48 particles with the Coulomb repulsion 1/r in a periodic 2D cell

48 identical classical particles lie in a periodic cell of area 48, which is a 1 : √2 rectangle. They and their images interact by v(r) = 1/r, in a uniform neutralizing background. Enclose e₀, the least value of the energy per particle e.

Bounds, including those on the frustration, are rounded outwards (lower ones down, upper ones up) after allowing for numerical error, which can move even a round value. Gaps come from the printed bounds.

The edges are 5.826, 8.239, and the wave exp(2πik·x) with indices (n₁ n₂) has k² = q/67.882, where q = 2n₁² + n₂². Take Ewald's split v = s + w with s = erfc(√π r)/r, and let a hat denote the Fourier transform. Then e = b + ½ Σ s(r) + ½ Σ m ŵ(k). The first sum is over a particle's partners and images, averaged over particles, and the second over k ≠ 0, with m = |Σ exp(2πik·x)|²/2304. The constant is b = [−ŝ(0) − w(0)]/2 = −2. Both sums are nonnegative, so e₀ ≥ −2.0001.

A Bravais lattice fits if its reciprocal basis has integer indices with determinant ±48. The best found are:
basis | q | first three r (partners) | ½ Σ s | ½ Σ m ŵ | e, at most
(6 0) (3 8) | 72, 82 | 1.03 (2), 1.099 (4), 1.825 (4) | 0.02024 | 0.02024 | −1.95952
(4 −6) (6 3) | 68, 81 | 1.001 (2), 1.092 (2), 1.145 (2) | 0.021352 | 0.021352 | −1.95729
(2 8) (6 0) | 72, 72 | 1.03 (4), 1.189 (2), 1.682 (2) | 0.021534 | 0.021534 | −1.95693
(3 7) (6 −2) | 67, 76 | 0.993 (2), 1.058 (2), 1.208 (2) | 0.02247 | 0.02247 | −1.95506
None of 304 numerical descents beats the first.

Following Delsarte and Yudin, move a function g(x) = Σ g_k cos(2πk·x)/48 from the first sum to the second. Both stay nonnegative if g lies below s summed over images and g_k ≥ −ŵ(k), and the bound rises by [g₀ − g(0)]/2. Linear programs find g, and Taylor bounds on boxes prove the inequality. Gaps are relative to the 0.0405 between b and the upper bound. Unused waves have g_k = 0, so their ½ Σ m ŵ is dropped, which is listed for the best trial on the same scale. The relaxed (dual) optimum can give an unused wave an impossible m ≤ −0.002, and the first with k² < 5.5 is named.
q up to | waves | lower bound | gap | dropped | violated | seconds
22 | 50 | −1.9966 | 92% | 50% | m(2 4) = −0.48 | 0.1
44 | 100 | −1.9845 | 62% | 50% | m(4 4) = −0.66 | 0.3
76 | 172 | −1.9792 | 49% | 26% | m(4 8) = −0.042 | 0.8
152 | 336 | −1.96066 | 2.8% | under 0.1% | m(4 11) = −0.059 | 0.5
228 | 514 | −1.96015 | 1.6% | under 0.1% | m(11 0) = −0.019 | 2.0
342 | 766 | −1.96012 | 1.5% | under 0.1% | m(12 8) = −0.043 | 3.6
So −1.96012 ≤ e₀ ≤ −1.95952.

Some waves of the best certificate, with m averaged over those related by symmetry (uncertified; 0 means zero within the solvers' tolerance):
indices | number | q | k | ŵ | ŵ + g_k | m, relaxed | m, trial
(0 1) | 2 | 1 | 0.121 | 6.27 | 6.30 | 0 | 0
(1 0) | 2 | 2 | 0.172 | 3.89 | 3.91 | 0 | 0
(1 1) | 4 | 3 | 0.210 | 2.85 | 2.87 | 0 | 0
(0 8) | 2 | 64 | 0.971 | 0.0154 | 0.0011 | 0 | 0
(1 8) | 4 | 66 | 0.986 | 0.0136 | 0.00057 | 0 | 0
(5 4) | 4 | 66 | 0.986 | 0.0136 | 0.0010 | 0 | 0
(3 7) | 4 | 67 | 0.993 | 0.0128 | 0.00061 | 0 | 0
(4 6) | 4 | 68 | 1.001 | 0.0121 | 0.00040 | 0 | 0
(2 8) | 4 | 72 | 1.030 | 0.00955 | 0 | 0.14 | 0
(6 0) | 2 | 72 | 1.030 | 0.00955 | 0 | 0.098 | 1
(6 1) | 4 | 73 | 1.037 | 0.00901 | 0 | 0.043 | 0
(5 5) | 4 | 75 | 1.051 | 0.00801 | 0 | 0.21 | 0
(6 2) | 4 | 76 | 1.058 | 0.00756 | 0 | 0.16 | 0
(0 9) | 2 | 81 | 1.092 | 0.00566 | 0 | 0.28 | 0
(4 7) | 4 | 81 | 1.092 | 0.00566 | 0 | 0.20 | 0
(6 3) | 4 | 81 | 1.092 | 0.00566 | 0 | 0.22 | 0
(3 8) | 4 | 82 | 1.099 | 0.00534 | 0 | 0.18 | 1
(1 9) | 4 | 83 | 1.106 | 0.00504 | 0 | 0.10 | 0
(5 6) | 4 | 86 | 1.126 | 0.00425 | 0 | 0.068 | 0
(6 4) | 4 | 88 | 1.139 | 0.00379 | 0.00022 | 0 | 0
(9 8) | 4 | 226 | 1.825 | 2.63×10⁻⁶ | 2.3×10⁻⁵ | 0 | 1
Over all waves, and from unrounded values, the trial's ½ Σ (ŵ + g_k) m is 10% of the gap, with 8% from (9 8), and its pairs' s − g is the rest.

The infinite triangular crystal has e = −1.960516. This cell provably frustrates it, by between 0.00039 and 0.0010 per particle.